The mixture A₄B in a one-dimensional trap, with contact forces

Four bosons A of mass 1 and one particle B of mass 4 move in ℝ, each with p²/2m + ½mx² (ħ = ω = 1). A pair at distance r has V = 0 for AA and V = −0.5δ(r) for AB. E is the ground-state energy.

Bounds, including those on the pairs' levels, are rounded outwards (lower ones down, upper ones up). The gap and percentages come from the printed numbers.

The total mass is 4 + 4 = 8. Post's identity makes H − 1/2 a sum of pair terms ½wp² + ½kr² + V, with k = mm′/8 and w = (m + m′)²/(8mm′). For gδ(r) the lowest level is η√(wk), where 2Γ(¾ − η/2)/Γ(¼ − η/2) = −γ and γ = g/(w³k)^¼.
pair | number | k | w | √(wk) | γ | η | level ≥
AA | 6 | 1/8 | 1/2 | 0.2500 | 0 | 0.5000 | 0.1250
AB | 4 | 1/2 | 25/32 | 0.6250 | −0.7155 | −0.0378 | −0.0237
So E ≥ 0.5 + 6 × 0.1250 − 4 × 0.0237 = 1.1552.

The internal kinetic energy of A₄ can be reshared, since any normalized mix of pᵢ − P/N, pⱼ − P′/N′ and two species' relative momentum is conjugate to r, with P and P′ their total momenta. A share s from N bosons of total mass M gives like pairs w = 4s/M, and n unlike pairs √w = Σ√(s(N − 1)²/Mn) + √((M + M′)²/8MM′n). A gives 0.25 (was 1/2) to AA and 0.75 (was 1/2) to AB (6 ms to optimize).
pair | w, rounded down | √(wk) | γ | η | level ≥
AA | 0.25 × 1 ≥ 0.25000 | 0.17678 | 0 | 0.50000 | 0.0883
AB | [√(0.75 × 9/16) + √(1/8)]² ≥ 1.0061 | 0.7093 | −0.5919 | 0.0768 | 0.0544
Now E ≥ 0.5 + 6 × 0.0883 + 4 × 0.0544 = 1.2474.

From above take exp(−½Σar²), with a = 0.13 for AA and 0.76 for AB. A pair has ⟨r²⟩ = (1/2)R and ⟨δ⟩ = 1/√(πR), where R is its resistance in a network of conductances a. Modes within A have stiffness 4 × 0.13 + 1 × 0.76 = 1.28. Energies are rounded up.
pair | R | (1/4)a(1/m + 1/m′) | (1/4)kR | ⟨V⟩ | all such pairs
AA | 2/1.28 ≈ 1.563 | 0.0650 | 0.0489 | 0 | 0.6834
AB | (3/4)/1.28 + 1/3.040 ≈ 0.9149 | 0.2375 | 0.1144 | −0.2949 | 0.2280
With the centre of mass, E ≤ 1.4114.

So 1.2474 ≤ E ≤ 1.4114. The gap 0.1640 is 14% of the trial state's Σ|⟨V⟩| = 1.18, and resharing closed 36% of Post's. Gaussians of the unrounded widths overshoot the reshared levels by totals of 0.0036 for AA and 0.1601 for AB, leaving 0.0003 for the trial state's extra kinetic energy and rounding.

Changing only AB gives:
V for AB | A's share to AB | Post | reshared | upper
0.5δ(r) | 0.46 | 3.273 | 3.274 | 3.445
−0.25δ(r) | 0.62 | 1.918 | 1.933 | 1.977
−δ(r) | 0.91 | −1.063 | −0.495 | 0.117